Masses 1, 2 and 4 with charges 2, 3 and 1 in a 3D trap, at coupling 0.2

In the 3D continuum (ħ = 1), with no exchange symmetry imposed,
H = p₁²/2 + p₂²/4 + p₃²/8 + r₁² + 3r₂²/2 + r₃²/2 + 1.2/r₁₂ + 0.4/r₁₃ + 0.6/r₂₃.
Bound the lowest energy E.

Final and intermediate bounds are rounded outwards (lower ones down, upper ones up), with their coefficients rounded in the safe direction. Gaps come from the printed bounds.

1. No repulsion. Dropping the positive repulsion leaves independent oscillators, so E ≥ (3/2)(√2 + √6/2 + 1/2) ≥ 4.708.

2. Tangents. By convexity in r², g/r ≥ 3g/(2d) − gr²/(2d³):
d = 1.5: 1.2/r₁₂ ≥ 1.2 − 0.356r₁₂²/2
d = 1.5: 0.4/r₁₃ ≥ 0.4 − 0.119r₁₃²/2
d = 1.3: 0.6/r₂₃ ≥ 0.6923 − 0.274r₂₃²/2
The potential is then at least 2.2923 + Σ Kᵢⱼrᵢ·rⱼ/2, with K = [1.525, 0.356, 0.119; 0.356, 2.37, 0.274; 0.119, 0.274, 0.607].

3. A sum of squares. For symmetric B and the mass matrix M, Σ ‖(∇ⱼ + (Br)ⱼ)ψ‖²/(2mⱼ) ≥ 0 says that the kinetic energy plus r·BM⁻¹Br/2 is at least (3/2)Σ Bᵢᵢ/mᵢ. B = [1.22, 0.15, 0.07; 0.15, 2.15, 0.18; 0.07, 0.18, 1.51] leaves
K − BM⁻¹B = [0.024125, 0.0086, −0.006325; 0.0086, 0.02815, 0.00205; −0.006325, 0.00205, 0.015875],
which is diagonally dominant, hence nonnegative. Dropping it, E ≥ 2.2923 + (3/2)(1.22 + 2.15/2 + 1.51/4) ≥ 6.301.

4. A Gaussian trial state. In exp(−r·Cr/20), ⟨pᵢ²⟩ = 0.15Cᵢᵢ, and each Cartesian component has the covariance 5C⁻¹. A component of rᵢⱼ has the variance σ² = 5(C⁻¹ᵢᵢ + C⁻¹ⱼⱼ − 2C⁻¹ᵢⱼ), and ⟨1/rᵢⱼ⟩ = √(2/π)/σ. Take C = [12, 2, 1; 2, 21, 2; 1, 2, 15], whose leading minors are 12, 248, 3659, with C⁻¹ = [311, −28, −17; −28, 179, −22; −17, −22, 248]/3659.
Kinetic energy: 0.075(12 + 21/2 + 15/4) ≤ 1.9688
Trap: (15/2)(2·311 + 3·179 + 248)/3659 ≤ 2.8840
Repulsion: √(1463.6/π)·(1.2/√546 + 0.4/√593 + 0.6/√471) ≤ 2.0598
So E ≤ 1.9688 + 2.8840 + 2.0598 ≤ 6.913.

Result: 6.301 ≤ E ≤ 6.913. The gap is 27.8% of the trial energy's rise above step 1, 2.205.

Second case. With no exchange symmetry imposed,
H = p₁²/2 + p₂²/4 + p₃²/8 + r₁² + 3r₂²/2 + r₃²/2 + 3/r₁₂ + 1/r₁₃ + 1.5/r₂₃.

1. No repulsion. As in the last case.

2. Tangents. By convexity in r², g/r ≥ 3g/(2d) − gr²/(2d³):
d = 1.7: 3/r₁₂ ≥ 2.6470 − 0.611r₁₂²/2
d = 1.7: 1/r₁₃ ≥ 0.8823 − 0.204r₁₃²/2
d = 1.6: 1.5/r₂₃ ≥ 1.4062 − 0.367r₂₃²/2
The potential is then at least 4.9355 + Σ Kᵢⱼrᵢ·rⱼ/2, with K = [1.185, 0.611, 0.204; 0.611, 2.022, 0.367; 0.204, 0.367, 0.429].

3. A sum of squares. B = [1.06, 0.3, 0.12; 0.3, 1.95, 0.26; 0.12, 0.26, 1.22] leaves
K − BM⁻¹B = [0.0128, −0.0073, 0.0012; −0.0073, 0.01385, −0.0018; 0.0012, −0.0018, 0.0087],
which is diagonally dominant, hence nonnegative. Dropping it, E ≥ 4.9355 + (3/2)(1.06 + 1.95/2 + 1.22/4) ≥ 8.445.

4. A Gaussian trial state. Take C = [10, 4, 1; 4, 18, 3; 1, 3, 11], whose leading minors are 10, 164, 1720, with C⁻¹ = [189, −41, −6; −41, 109, −26; −6, −26, 164]/1720.
Kinetic energy: 0.075(10 + 18/2 + 11/4) ≤ 1.6313
Trap: (15/2)(2·189 + 3·109 + 164)/1720 ≤ 3.7893
Repulsion: √(688/π)·(3/√380 + 1/√365 + 1.5/√325) ≤ 4.2834
So E ≤ 1.6313 + 3.7893 + 4.2834 = 9.704.

Result: 8.445 ≤ E ≤ 9.704. The gap is 25.2% of the trial energy's rise above step 1, 4.996.

Third case. With no exchange symmetry imposed,
H = p₁²/2 + p₂²/4 + p₃²/8 + r₁² + 3r₂²/2 + r₃²/2 + 6/r₁₂ + 2/r₁₃ + 3/r₂₃.

1. No repulsion. Dropping the positive repulsion leaves independent oscillators, so E ≥ (3/2)(√2 + √6/2 + 1/2) ≥ 4.70.

2. Tangents. By convexity in r², g/r ≥ 3g/(2d) − gr²/(2d³):
d = 2: 6/r₁₂ ≥ 4.5 − 0.75r₁₂²/2
d = 2: 2/r₁₃ ≥ 1.5 − 0.25r₁₃²/2
d = 2: 3/r₂₃ ≥ 2.25 − 0.375r₂₃²/2
The potential is then at least 8.25 + Σ Kᵢⱼrᵢ·rⱼ/2, with K = [1, 0.75, 0.25; 0.75, 1.875, 0.375; 0.25, 0.375, 0.375].

3. A sum of squares. B = [0.95, 0.39, 0.16; 0.39, 1.84, 0.26; 0.16, 0.26, 1.11] leaves
K − BM⁻¹B = [0.01505, 0.0103, 0.0029; 0.0103, 0.0132, 0.00125; 0.0029, 0.00125, 0.007575],
which is diagonally dominant, hence nonnegative. Dropping it, E ≥ 8.25 + (3/2)(0.95 + 1.84/2 + 1.11/4) ≥ 11.47.

4. A Gaussian trial state. Take C = [9, 5, 2; 5, 17, 4; 2, 4, 8], whose leading minors are 9, 128, 892, with C⁻¹ = [120, −32, −14; −32, 68, −26; −14, −26, 128]/892.
Kinetic energy: 0.075(9 + 17/2 + 8/4) ≤ 1.463
Trap: (15/2)(2·120 + 3·68 + 128)/892 ≤ 4.810
Repulsion: √(356.8/π)·(6/√252 + 2/√276 + 3/√248) ≤ 7.342
So E ≤ 1.463 + 4.810 + 7.342 ≤ 13.62.

Result: 11.47 ≤ E ≤ 13.62. The gap is 24.1% of the trial energy's rise above step 1, 8.92.